Anisotropic chiral two-photon Rabi model with a cross-Kerr term: which of two sectors lies lower

A doublet (σz = ±1, σ₊ = σ₋† = |↑⟩⟨↓|) couples to untruncated oscillators a and b. In units of a's quantum,
H = a†a + b†b + 0.1σz + 0.25a†a b†b + 0.2(a²σ₊ + a†²σ₋) + 0.3(b†²σ₊ + b²σ₋).
E₁ is the lowest energy among the states that H connects to |0,0,↑⟩ (no quanta in a, none in b), and E₂ the same for |0,1,↑⟩. Enclose E₂ − E₁.

Bounds are rounded outwards (lower ones down, upper ones up), and pivots are rounded down. Gaps come from the printed numbers.

First sector. b²σ₋ annihilates |0,0,↑⟩, and a†²σ₋ and b†²σ₊ alternately generate |0,0,↑⟩, |2,0,↓⟩, |2,2,↑⟩, |4,2,↓⟩, |4,4,↑⟩, …. In this chain d(n) = ⟨n|H|n⟩ and β(n) = ⟨n−1|H|n⟩², counting sites from 0.
|2j,2j,↑⟩: d(2j) = 2j + 2j + 0.1 + 0.25(2j)² = j² + 4j + 0.1, β(2j) = 0.09(2j)(2j−1).
|2j+2,2j,↓⟩: d(2j+1) = (2j+2) + 2j − 0.1 + 0.25(2j+2)(2j) = j² + 5j + 1.9, β(2j+1) = 0.04(2j+2)(2j+1).
Thus d = 0.1, 1.9, 5.1, 7.9, 12.1, 15.9, 21.1, 25.9, … and β = 0, 0.08, 0.18, 0.48, 1.08, 1.2, 2.7, 2.24, ….

Second sector. b²σ₋ annihilates |0,1,↑⟩, and a†²σ₋ and b†²σ₊ alternately generate |0,1,↑⟩, |2,1,↓⟩, |2,3,↑⟩, |4,3,↓⟩, |4,5,↑⟩, ….
|2j,2j+1,↑⟩: d(2j) = 2j + (2j+1) + 0.1 + 0.25(2j)(2j+1) = j² + 4.5j + 1.1, β(2j) = 0.09(2j+1)(2j).
|2j+2,2j+1,↓⟩: d(2j+1) = (2j+2) + (2j+1) − 0.1 + 0.25(2j+2)(2j+1) = j² + 5.5j + 3.4, β(2j+1) = 0.04(2j+2)(2j+1).
Thus d = 1.1, 3.4, 6.6, 9.9, 14.1, 18.4, 23.6, 28.9, … and β = 0, 0.08, 0.54, 0.48, 1.8, 1.2, 3.78, 2.24, ….

In the first sector, ψ = (20, −3) has Σψ² = 409 and Σdψ² = 40 + 17.1 = 57.1, and the links subtract 2(60√0.08) ≥ 33.94, so ⟨H⟩ ≤ (57.1 − 33.94)/409 ≤ 0.057. For any weight q > 0, a link can lower the energy by at most qψ(n)² + (β/q)ψ(n−1)², by a completed square. So H ≥ diag R, with R(n) = d(n) − q(n) − β(n+1)/q(n+1) and q(0) = 0. In the second sector, q(2j) = 1.6(2j+1) and q(2j+1) = 1.6(2j+2) give, for n ≥ 1,
R(2j) = j² + 4.5j + 1.1 − 1.6(2j+1) − 0.025(2j+1) = j² + 1.25j − 0.525,
R(2j+1) = j² + 5.5j + 3.4 − 1.6(2j+2) − 0.05625(2j+2) = j² + 2.1875j + 0.0875.
Beyond site 3, R(n) ≥ R(4) = 5.975 ≥ x = 1.063, so there the pivots of H − x, eliminated inwards by p(n) = d(n) − x − β(n+1)/p(n+1), are at least q(n). From q(4) = 8, rounding down:
p(3): 8.837 − 1.8/8 → 8.612
p(2): 5.537 − 0.48/8.612 → 5.481
p(1): 2.337 − 0.54/5.481 → 2.238
p(0): 0.037 − 0.08/2.238 → 0.001
All are positive, so E₂ ≥ 1.063 > 0.057 ≥ E₁.

Conversely, for E₂, ψ = (50, −6, 1) has Σψ² = 2537 and Σdψ² = 2750 + 122.4 + 6.6 = 2879, and the links subtract 2(300√0.08 + 6√0.54) ≥ 178.5, so ⟨H⟩ ≤ (2879 − 178.5)/2537 ≤ 1.065. For E₁, q(2j) = 1.6(2j) and q(2j+1) = 1.6(2j+2) give
R(2j) = j² + 4j + 0.1 − 1.6(2j) − 0.025(2j+1) = j² + 0.75j + 0.075,
R(2j+1) = j² + 5j + 1.9 − 1.6(2j+2) − 0.05625(2j+1) = j² + 1.6875j − 1.35625.
Beyond site 3, R(n) ≥ R(4) = 5.575 ≥ x = 0.054, and from q(4) = 6.4:
p(3): 7.846 − 1.08/6.4 → 7.677
p(2): 5.046 − 0.48/7.677 → 4.983
p(1): 1.846 − 0.18/4.983 → 1.809
p(0): 0.046 − 0.08/1.809 → 0.001
Hence 1.006 ≤ E₂ − E₁ ≤ 1.065 − 0.054 = 1.011.

With more digits, and the two gaps' sum relative to the splitting of about 1.01:
last site kept | E₁ | E₂ | both gaps/splitting | decided | time
1 | [0.0552, 0.0567] | [1.0640, 1.0658] | 0.0033 | yes | 6 ms
2 | [0.055752, 0.055766] | [1.064235, 1.064257] | 3.6e-5 | yes | 5 ms
3 | [0.05575497, 0.05575521] | [1.06424131, 1.06424172] | 6.4e-7 | yes | 8 ms
So 1.00848610 ≤ E₂ − E₁ ≤ 1.00848675 from the last row, against 1 without the coupling. The last row's upper states have ⟨a†a⟩ ≈ 0.0481, ⟨b†b⟩ ≈ 3.49e-4 and ⟨σz⟩ ≈ 0.952, against ⟨a†a⟩ ≈ 0.0320, ⟨b†b⟩ ≈ 1.00 and ⟨σz⟩ ≈ 0.969 (uncertified).

With the couplings scaled by λ:
λ | E₂ − E₁
0.25 | [1.000, 1.001]
0.5 | [1.002, 1.003]
0.75 | [1.005, 1.006]
1 | [1.008, 1.009]
1.25 | [1.012, 1.013]
1.5 | [1.015, 1.016]
2 | [1.019, 1.020]